Bounds on BHeH⁶⁺ (isosceles triangle with apex angle 90°, R = 1 bohr) carried over from other molecules

Two electrons move in the continuum around fixed nuclei: B and He are each a distance R from H, at an angle of 90°, where R = 1. In atomic units Ĥ = h₁ + h₂ + 1/r₁₂, with h = −∇²/2 − 5/r_B − 1/r_H − 2/r_He. Energies omit the nuclear repulsion, 2/1 + 5/1 + 10/1.4142 ≈ 14.071. The point group is Cs, with B at (0.45, 0, 0), H at (−0.38, −0.55, 0) and He at (−0.94, 0.28, 0). How well do certified results for other charges and sizes bound the energy E of its lowest singlet and triplet, with no new integral?

Bounds are rounded outwards (lower ones down, upper ones up), with L/κ and its weighted sum rounded down and the cost of missing charge up. Percentages come from the printed numbers.

Let another molecule have the certified lower bound L, and fit on some of these centres when enlarged κ times. Scaling gives κT − ΣZ/r + 1/r₁₂ ≥ L/κ with its charges Z, where T is the kinetic energy. From a library of solved molecules of comparable charge and size, a linear program picks some, with weights w that use no more repulsion than Ĥ has (Σw ≤ 1), and leave a share t = 1 − Σwκ ≥ 0 of T. If charges totalling z are missing once w is rounded down, they and tT are bounded like a hydrogenic atom, which costs z²/t for singlets and 5z²/(8t) for triplets. Then E is at least Σ wL/κ less that cost. Each row names a molecule, its charges and the centres that it is put on, and κ is the first two centres' distance here over that in the molecule (rounded up if irrational).

singlets of diatomics | L | κ | Z at B | Z at H | Z at He | L/κ | w
BeHe⁴⁺ (4, 2) on B, H | −16.921 | 1/1.25 = 0.8 | 4 | 2 | 0 | −21.152 | 0.44
BHe⁵⁺ (5, 2) on B, He | −25.252 | 1.414214/1.25 ≈ 1.13138 | 5 | 0 | 2 | −22.320 | 0.041
BBe⁷⁺ (5, 4) on B, He | −27.413 | 1.414214/1.5 ≈ 0.94281 | 5 | 0 | 4 | −29.076 | 0.238
CH⁵⁺ (6, 1) on B, H | −34.918 | 1/0.8 = 1.25 | 6 | 1 | 0 | −27.935 | 0.119
NC¹¹⁺ (7, 6) on B, He | −56.939 | 1.414214/1 ≈ 1.41422 | 7 | 0 | 6 | −40.262 | 0.16
weighted sum |  | 0.99780056 | 4.989 | 0.999 | 1.994 | −26.9083 | 0.998

With z = 0.011 + 0.001 + 0.006 and t = 0.00219944, E ≥ −26.9083 − 0.1474 = −27.0557.

singlets of up to three centres | L | κ | Z at B | Z at H | Z at He | L/κ | w
BeH₂⁴⁺ (4, 1, 1) on B, H, He | −16.412 | 1/1.25 = 0.8 | 4 | 1 | 1 | −20.515 | 0.39
BH₂⁵⁺ (5, 1, 1) on B, H, He | −25.467 | 1/1 = 1 | 5 | 1 | 1 | −25.467 | 0.243
BLi⁶⁺ (5, 3) on B, H | −28.180 | 1/1 = 1 | 5 | 3 | 0 | −28.180 | 0.121
BBe⁷⁺ (5, 4) on B, He | −27.413 | 1.414214/1.5 ≈ 0.94281 | 5 | 0 | 4 | −29.076 | 0.048
NC¹¹⁺ (7, 6) on B, He | −56.939 | 1.414214/1 ≈ 1.41422 | 7 | 0 | 6 | −40.262 | 0.195
weighted sum |  | 0.99702778 | 4.985 | 0.996 | 1.995 | −26.8459 | 0.997

With z = 0.015 + 0.004 + 0.005 and t = 0.00297222, E ≥ −26.8459 − 0.1938 = −27.0397. From above, the library's best singlet trial function for this shape, that of BH₂⁵⁺ (5, 1, 1) on B, H, He, with κ = 1, has T ≤ 21.973, 1/r₁₂ ≤ 2.808 and Σ1/r ≥ 9.357 at B, 2.032 at H and 1.427 at He, so E ≤ 21.973 + (2.808 − 5·9.357 − 2.032 − 2·1.427) ≤ −26.890.

triplets of diatomics | L | κ | Z at B | Z at H | Z at He | L/κ | w
LiHe³⁺ (3, 2) on B, H | −9.062 | 1/1.5 = 2/3 | 3 | 2 | 0 | −13.593 | 0.114
BLi⁶⁺ (5, 3) on B, He | −21.731 | 1.414214/1.5 ≈ 0.94281 | 5 | 0 | 3 | −23.050 | 0.666
BLi⁶⁺ (5, 3) on B, H | −23.838 | 1/1 = 1 | 5 | 3 | 0 | −23.838 | 0.104
NBe⁹⁺ (7, 4) on B, H | −48.038 | 1/0.6 = 5/3 | 7 | 4 | 0 | −28.823 | 0.114
weighted sum |  | 0.99791146 | 4.99 | 0.996 | 1.998 | −22.6659 | 0.998

With z = 0.01 + 0.004 + 0.002 and t = 0.00208854, E ≥ −22.6659 − 0.0767 = −22.7426.

triplets of up to three centres | L | κ | Z at B | Z at H | Z at He | L/κ | w
LiHeH⁴⁺ (3, 1, 2) on B, H, He | −8.957 | 1/2 = 0.5 | 3 | 1 | 2 | −17.914 | 1/3
CHeH⁷⁺ (6, 1, 2) on B, H, He | −29.082 | 1/0.8 = 1.25 | 6 | 1 | 2 | −23.266 | 2/3
weighted sum |  | 1 | 5 | 1 | 2 | −21.4820 | 1

No charge is missing, so E ≥ −21.4820. From above, the library's best triplet trial function for this shape, that of CHeH⁷⁺ (6, 1, 2) on B, H, He, with κ = 1.25, has T ≤ 22.309, 1/r₁₂ ≤ 1.142 and Σ1/r ≥ 7.288 at B, 3.009 at H and 2.894 at He, so E ≤ 22.309/1.25² + (1.142 − 5·7.288 − 3.009 − 2·2.894)/1.25 ≤ −20.998.

Solving this system directly shows the losses. In brackets is each bound's distance from the direct upper bound, relative to the ionization energy (the ion's ground energy, from a separate trial function, less this level's upper bound: −14.928 + 26.897 = 11.969 for ¹A′, −14.928 + 21.067 = 6.139 for ³A′):

spin | direct enclosure | direct, without electron repulsion | carried lower bounds | carried upper bound
singlet | [−26.8979435, −26.8978729] | −29.868 (25%) | −27.0557 (1.3%), −27.0397 (1.2%) | −26.890 (0.066%)
triplet | [−21.067919, −21.067346] | −22.009 (15%) | −22.7426 (27%), −21.4820 (6.8%) | −20.998 (1.1%)

The carried bounds alone put the triplet at least 5.4080 above the singlet.